Zero-point energy of ²⁰⁹Bi³⁵Cl⁺ from local energies

The ²Π state of ²⁰⁹Bi³⁵Cl⁺, not rotating and with electron spin ignored, is modelled in cm⁻¹ on the whole line by

H = −1.103 d²/dx² + V, V = 37270y² − 1000y³ + 800y⁴, y = 1 − e⁻ˣ < 1.

Here x = 1.4(r − 2.355) for a bond length r in Å, and the reduced mass 29.956 u gives the kinetic coefficient K = 1.103. V was fitted to CCSD(T)/def2-TZVPP energies from 2.15 to 2.65 Å (rms error 0.5 cm⁻¹ about its unrounded minimum) and made to keep a single well outside that range; the rounded numbers define H.

Enclose the lowest eigenvalue E₀, and test the spectroscopic formulas for ²⁰⁹Bi³⁵Cl⁺ against it. All claims are about this model, not about experiment.

Bounds, including any figure marked "at least", are rounded outwards (lower ones down, upper ones up). Slacks and percentages come from the printed numbers.

Expanding, V = 37270(x² − 1.027x³ + 0.645x⁴ + …). Perturbation theory then gives levels Y₀₀ + ωₑ(v + ½) − ωₑxₑ(v + ½)², with ωₑ = 2√(1.103·37270) = 405.5061529, ωₑxₑ = 1.1133673 and Dunham's constant Y₀₀ = 0.0124041.

A Morse curve D(y − η)² has levels (2v + 1)√(KD)(1 − η) − K(v + ½)². With D = 36957 and η = 0, V minus that curve is about 313y² − 1000y³ + 800y⁴, which is at least 0 (lowest at y = 0.000). So

E₀ ≥ √(1.103·36957) − 1.103/4 ≥ 201.62.

For A = d/dx + W(y), H = K A†A + U with U = V − KW² + K(1 − y)dW/dy, so E₀ ≥ min U. A linear W repeats the Morse comparison. A term wy² in W would cancel the −1000y³ at w ≈ −2.47, and keeps U bounded below for |w| < √(800/1.103) = 26.9. Take

W = −0.51341 + 183.837y − 2.465y²,
U ≈ 202.4815 + 0.0005607y − 4.389y² − 0.333y³ + 793.3y⁴.

U has minima 202.4754 at y = −0.052 and 202.4754 at y = 0.053, so E₀ ≥ 202.475. That removes 99% of the Morse bound's slack. It is still 0.012 under the best upper bound below, 202.4870997. In an uncertified grid solution the discarded K⟨A†A⟩ accounts for under 10⁻⁵ cm⁻¹, and the rest is the mean of U above the bound.

From above, take φ = exp(−183.38x − 183.9e⁻ˣ). Integrating by parts, 367.8⟨yⁿ⁺¹⟩ = (1.04 − n)⟨yⁿ⟩ + n⟨yⁿ⁻¹⟩, so ⟨y⟩ = 0.002828, ⟨y²⟩ = 0.00271917647, ⟨y³⟩ = 8.279×10⁻⁶ and ⟨y⁴⟩ = 2.2135×10⁻⁵. The kinetic energy is 1.103·183.38/2, and

E₀ ≤ ⟨H⟩ ≈ 101.134070 + 101.343707 − 0.008279 + 0.017708, at most 202.48721.

The local energy Hφ/φ ≈ 202.543 + 8.114y − 32.59y² − 1000y³ + 800y⁴ has variance σ² = 0.12756. Also V ≥ 36900y², which puts E₁ above 602.7. Temple's inequality, E₀ ≥ ⟨H⟩ − σ²/(E₁ − ⟨H⟩), then lowers ⟨H⟩ by 0.12756/(602.7 − 202.48721) ≈ 0.000319, to E₀ ≥ 202.48688.

Now multiply φ by a polynomial F(y). Any positive ψ gives Barta's bound E₀ ≥ min Hψ/ψ, which is the factorization with W = −ψ′/ψ; a linear program chooses F for it. Temple's bound uses the F of lowest energy (Ritz's). Each slack is the distance below 202.4870997, relative to the anharmonic shift |E₀ − ωₑ/2| = 0.266.

degree ≤ | Barta | slack | Temple | slack | Ritz (upper) | time
0 | −24.99 | 85500% | 202.48688 | 0.083% | 202.48721 | 300 ms
2 | barely better | – | 202.48688 | 0.083% | 202.48721 | 400 ms
4 | −21.94 | 84400% | 202.4870996 | 3.8×10⁻⁵% | 202.4870997 | 600 ms
6 | none better | – | 202.4870996 | 3.8×10⁻⁵% | 202.4870997 | 0.97 s
8 | none better | – | 202.4870996 | 3.8×10⁻⁵% | 202.4870997 | 2.1 s

As x → ∞ (y → 1) the local energy tends to V(1) − Kp² = 37070 − 1.103·183.38² = −21.9315132 for every F that is positive at y = 1, because φ decays faster than the true state. No Barta bound of this form can pass that value.

No Barta bound in the table passes Temple's for φ alone. For ²⁰⁹Bi³⁵Cl⁺ the best enclosure is 202.4870996 ≤ E₀ ≤ 202.4870997 cm⁻¹. Hence ωₑ/2 = 202.753 is too high by at least 0.26, ωₑ/2 − ωₑxₑ/4 = 202.4747 is too low by at least 0.012 and ωₑ/2 − ωₑxₑ/4 + Y₀₀ = 202.4871387 is too high by at least 3.9×10⁻⁵.

Gaps and ratios use the printed bounds unless stated. Intermediate decimals and uncertified values are each rounded from full precision. The final lower bound is the table's at degree 4, and the worked certificates are lower rungs.